A particle in a polyomino of 15 squares with two partitions

A B C · · ·
D E F G H I
J K L M N O

A to O are unit squares. Walls of zero thickness stand between B and E and between D and J. Bound the lowest eigenvalue λ of the continuum −∇² in the lettered region, with ψ = 0 on its walls. How much does λ rise when one square is removed?

Bounds, including those on each rise, are rounded outwards (lower ones down, upper ones up). Gaps and rises come from the printed bounds.

Enlarging the region lowers λ, so the enclosing 6×3 box gives λ ≥ π²(1/36 + 1/9) ≥ 1.370. Rounding it into a disc of the same area 15 also lowers it (Faber–Krahn), so λ ≥ 2.4048²π/15 ≥ 1.211. Along a wall-to-wall chord of length ℓ, the kinetic energy is at least π²/ℓ² per unit probability. Summed over the axis-parallel chords through a point, 1/ℓ² is 1/36 + 1/9 = 5/36 in F and L; 1/9 + 1/9 = 2/9 in C; 1/36 + 1/4 = 5/18 in D, E, G, H, I, K, M, N and O; 1/9 + 1/4 = 13/36 in A; 1/36 + 1 = 37/36 in J; 1/9 + 1 = 10/9 in B. So λ ≥ 5π²/36 ≥ 1.370.

The inscribed 5×2 rectangle EFGHIKLMNO gives λ ≤ 29π²/100 ≤ 2.863. A better trial state mixes the normalized ground states of three rectangles, each extended by zero: u₁ on EFGHIKLMNO (5×2, level 2.863), u₂ on DEFGHI (6×1, level 10.15) and u₃ on CFL (1×3, level 10.97). Where they overlap, (∫uᵢuⱼ, ∫∇uᵢ·∇uⱼ) is (0.570, 1.57) for u₁u₂; (0.369, 0.552) for u₁u₃; (0.357, 0.490) for u₂u₃. These are rounded to the safe side, and ψ = 50u₁ + u₂ + 3u₃ has ∫ψ² ≥ 2679.842 and ∫|∇ψ|² ≤ 7591.92, so λ ≤ 2.833.

Hersch's method gives each shared edge its own number p, and adds p∫ψ² over that edge to the energy on one side and −p∫ψ² on the other, which changes nothing in total. Each square then separates into intervals with these Robin coefficients at their ends (∞ at walls), and λ is at least the lowest square's level. The table gives each interval's two coefficients and its ground state, with rounded constants and coordinates measured within the square, and adds up the exact levels, each rounded down.

square | x ends: ground state | y ends: ground state | level ≥
A | (∞, 1.51): sin(2.18x) | (−1.65, ∞): sinh(1.49(1−y)) | 4.740 − 2.223 = 2.517
B | (−1.51, −2.62): cosh(2.70x − 0.63) | (∞, ∞): sin(πy) | −7.313 + 9.869 = 2.556
C | (2.62, ∞): sin(2.40(1−x)) | (−1.9, ∞): sinh(1.80(1−y)) | 5.759 − 3.236 = 2.523
D | (∞, −1.68): sinh(1.53x) | (∞, 1.65): sin(2.21y) | −2.339 + 4.891 = 2.552
E | (1.68, −0.85): sinh(0.687x + 0.43) | (0.28, ∞): sin(1.73(1−y)) | −0.472 + 2.996 = 2.524
F | (0.85, 0.46): cos(1.07x − 0.67) | (0.18, 1.9): sin(1.17(1−y) + 0.55) | 1.153 + 1.371 = 2.524
G | (−0.46, 0.44): cosh(0.473(1−x) + 1.7) | (0.14, ∞): sin(1.66(1−y)) | −0.224 + 2.739 = 2.515
H | (−0.44, 0.98): sin(0.304(1−x) + 0.30) | (−0.02, ∞): sin(1.56(1−y)) | 0.092 + 2.427 = 2.519
I | (−0.98, ∞): sin(0.244(1−x)) | (0, ∞): cos(πy/2) | 0.059 + 2.467 = 2.526
J | (∞, −2.73): sinh(2.71x) | (∞, ∞): sin(πy) | −7.321 + 9.869 = 2.548
K | (2.73, −0.42): sin(0.803x + 0.29) | (∞, −0.28): sin(1.37y) | 0.644 + 1.874 = 2.518
L | (0.42, 0.06): cos(0.659x − 0.57) | (∞, −0.18): sin(1.45y) | 0.433 + 2.093 = 2.526
M | (−0.06, 0.48): cos(0.585x + 0.10) | (∞, −0.14): sin(1.48y) | 0.342 + 2.179 = 2.521
N | (−0.48, 0.98): sin(0.159(1−x) + 0.16) | (∞, 0.02): sin(1.58y) | 0.025 + 2.507 = 2.532
O | (−0.98, ∞): sin(0.244(1−x)) | (∞, 0): sin(πy/2) | 0.059 + 2.467 = 2.526

Hence λ ≥ 2.515, set by G. Subdividing tightens this. Each row below uses the optimal p on its grid for the lower bound, and Rayleigh–Ritz with piecewise biquadratic functions for the upper one. Graded parts grow as 1:3:5:… from both ends.

parts per side | numbers p | functions | lower | upper | gap/upper | time
1 | 19 | 38 | 2.523 | 2.726 | 7.4% | 10 ms
2 equal | 98 | 196 | 2.581 | 2.695 | 4.2% | 30 ms
4 equal | 436 | 872 | 2.625 | 2.683 | 2.2% | 60 ms
8 equal | 1832 | 3664 | 2.649 | 2.678 | 1.1% | 0.2 s
8 graded | 1832 | 3664 | 2.661 | 2.674 | 0.49% | 0.2 s
16 graded | 7504 | 15008 | 2.6692 | 2.6730 | 0.14% | 1.1 s

The certificate's 2.515 closes 88% of the gap between the chords' 1.370 and the upper bound 2.6730.

Removing a square can only raise λ. The same method encloses the new level, here for seven of the squares, favouring the well-occupied ones, beside the (uncertified) probability that each held before. Rises are measured from [2.6692, 2.6730].

removed | probability | lower | upper | rise
F | 21% | 3.496 | 3.498 | 30% to 32%
G | 17% | 4.021 | 4.044 | 50% to 52%
K, which cuts off J | 4.7% | 2.986 | 2.990 | 11% to 13%
L | 15% | 3.489 | 3.492 | 30% to 31%
M | 16% | 3.893 | 3.919 | 45% to 47%
N | 8.2% | 3.046 | 3.059 | 13% to 15%
O | 1.4% | 2.773 | 2.783 | 3.7% to 4.3%